Completing the square for H₇⁶⁺ as a centred pentagonal pyramid

Nucleus 1 (charge 1) is at (0,0,0); nuclei 2–6 (charge 1) are at height z = 0, 2.5 from the z axis, at azimuths 0°, 72°, …, 288°; nucleus 7 (charge 1) is at (0,0,2). They are held fixed. An electron in ℝ³, at distances r₁, …, r₇ from them, has H = −½Δ − 1/r₁ − … − 1/r₇ in atomic units. We bound its ground energy E from below by an inequality that holds point by point.

Bounds are rounded outwards (lower ones down, upper ones up). Gaps, and the percentages of them closed, come from the printed numbers.

For any real vector field F, ‖∇ψ + Fψ‖² ≥ 0 shows that E is at least the infimum of W = V + ½div F − ½|F|², V being H's potential. With unit vectors uᵢ pointing away from the nuclei, div uᵢ = 2/rᵢ. So F = u₁ + u₂ + u₃ + u₄ + u₅ + u₆ + u₇ cancels V exactly, but reaches |F| = 7 far away and proves only E ≥ −24.5.

The point group C₅v makes the sites within {2–6} equivalent. The distances are
site | to 1 | to 2 | to 3 | to 4 | to 5 | to 6 | to 7
1 | 0 | 2.5 | 2.5 | 2.5 | 2.5 | 2.5 | 2
2 | 2.5 | 0 | 2.94 | 4.76 | 4.76 | 2.94 | 3.20
7 | 2 | 3.20 | 3.20 | 3.20 | 3.20 | 3.20 | 0

Keep those cusps but let F = Σ fᵢuᵢ weaken with tᵢ = rᵢ/(rᵢ + 2.5). Then V + ½div F = Σ [(fᵢ − Zᵢ)/rᵢ + ½uᵢ·∇fᵢ], Zᵢ being the charges. Tuning the coefficients, and then searching among round ones nearby, gives
f₁ = 1 − 0.5t₁ + 1.5t₁² + 2t₁(t₂+t₃+t₄+t₅+t₆) + 0.9t₁t₇,
f₂ = 1 − 3.1t₂ − 3.8t₂² + 0.9t₂t₁ + 1.2t₂(t₃+t₆) + 0.6t₂t₇,
f₇ = 1 − 0.8t₇ − 2.7t₇² + 1.9t₇t₁,
and the others by symmetry. Far away every t is 1, so Σ fᵢ = 12.9 + 5×(−2) + (−0.6) = 2.3 and W = −2.645. At some nearer points, in floating point, with W from the two rounded columns before it:
point | all tᵢ | all fᵢ | V + ½div F | ½F² | W
centroid | 0.10 0.50 0.50 0.50 0.50 0.50 0.41 | 1.52 −0.74 −0.74 −0.74 −0.74 −0.74 0.31 | −2.747 | 0.312 | −3.059
midway 1–7 | 0.29 0.52 0.52 0.52 0.52 0.52 0.29 | 2.53 −0.76 −0.76 −0.76 −0.76 −0.76 0.71 | −2.753 | 0.086 | −2.839
midway 1–2 | 0.33 0.33 0.49 0.59 0.59 0.49 0.49 | 2.81 0.14 −0.61 −1.03 −1.03 −0.61 0.28 | −2.682 | 0.273 | −2.955
midway 2–3 | 0.45 0.37 0.37 0.59 0.64 0.59 0.53 | 3.59 0.03 0.03 −1.03 −1.19 −1.03 0.26 | −2.458 | 0.531 | −2.989
midway 2–7 | 0.39 0.39 0.51 0.60 0.60 0.51 0.39 | 3.21 −0.08 −0.68 −1.07 −1.07 −0.68 0.57 | −2.552 | 0.525 | −3.077
At a nucleus W stays finite, but can depend on the direction of approach: −3.01 ± 0.06 at 1, −2.82 ± 0.25 at 2 and −2.74 ± 0.29 at 7. The lowest value that a search finds is −3.143, at the distances 0.83, 2.6, 2.6, 2.6, 2.6, 2.6, 2.8 from the nuclei. Points prove nothing between them, so interval arithmetic covers space, up to symmetry, with about 90000 boxes, and proves W ≥ −3.15 in all of them and beyond. Hence E ≥ −3.15.

W is concave in the coefficients, so tuning them is a convex problem. The proved floors below come from unrounded coefficients, tuned with a penalty on their size and a margin far away to spare boxes; the last column is the optimum without those, on sample points and uncertified. If ten million boxes give no proof, the penalty is raised, and the table counts only the last try. Gaps are measured from the top of −3.0228 ≤ E ≤ −3.0204, which 17 Sturmian shells give in 2.2 s.
terms in fᵢ | coefficients | E ≥ | gap/(−E) | boxes | time | optimum
tᵢ | 3 | −4.4 | 46% | 2000 | 0.2 s | −4.35
up to tᵢ² | 6 | −3.9 | 29% | 40000 | 0.4 s | −3.87
up to tᵢ⁴ | 12 | −3.27 | 8.3% | 40000 | 0.5 s | −3.23
up to tᵢ², tᵢtⱼ | 14 | −3.089 | 2.3% | 500000 | 3.6 s | −3.083
up to tᵢ³, tᵢtⱼ | 17 | −3.085 | 2.1% | 1000000 | 6.2 s | −3.080
up to tᵢ⁴, tᵢtⱼ, tᵢ²tⱼ, tᵢtⱼ² | 36 | −3.042 | 0.72% | 2000000 | 13 s | −3.029

From the optimum −3.87, two more powers of tᵢ close 75% of the gap, and the products tᵢtⱼ instead close 93%. Leaving out one product and its symmetric partners lowers the optimum −3.083 to −3.134 for t₁t₇ (2 apart) and −3.102 for t₁t₂ (2.5 apart), but widens the fourth row's optimal gap by under a fifth for t₂t₃ (2.94 apart), t₂t₄ (4.76 apart) or t₂t₇ (3.20 apart).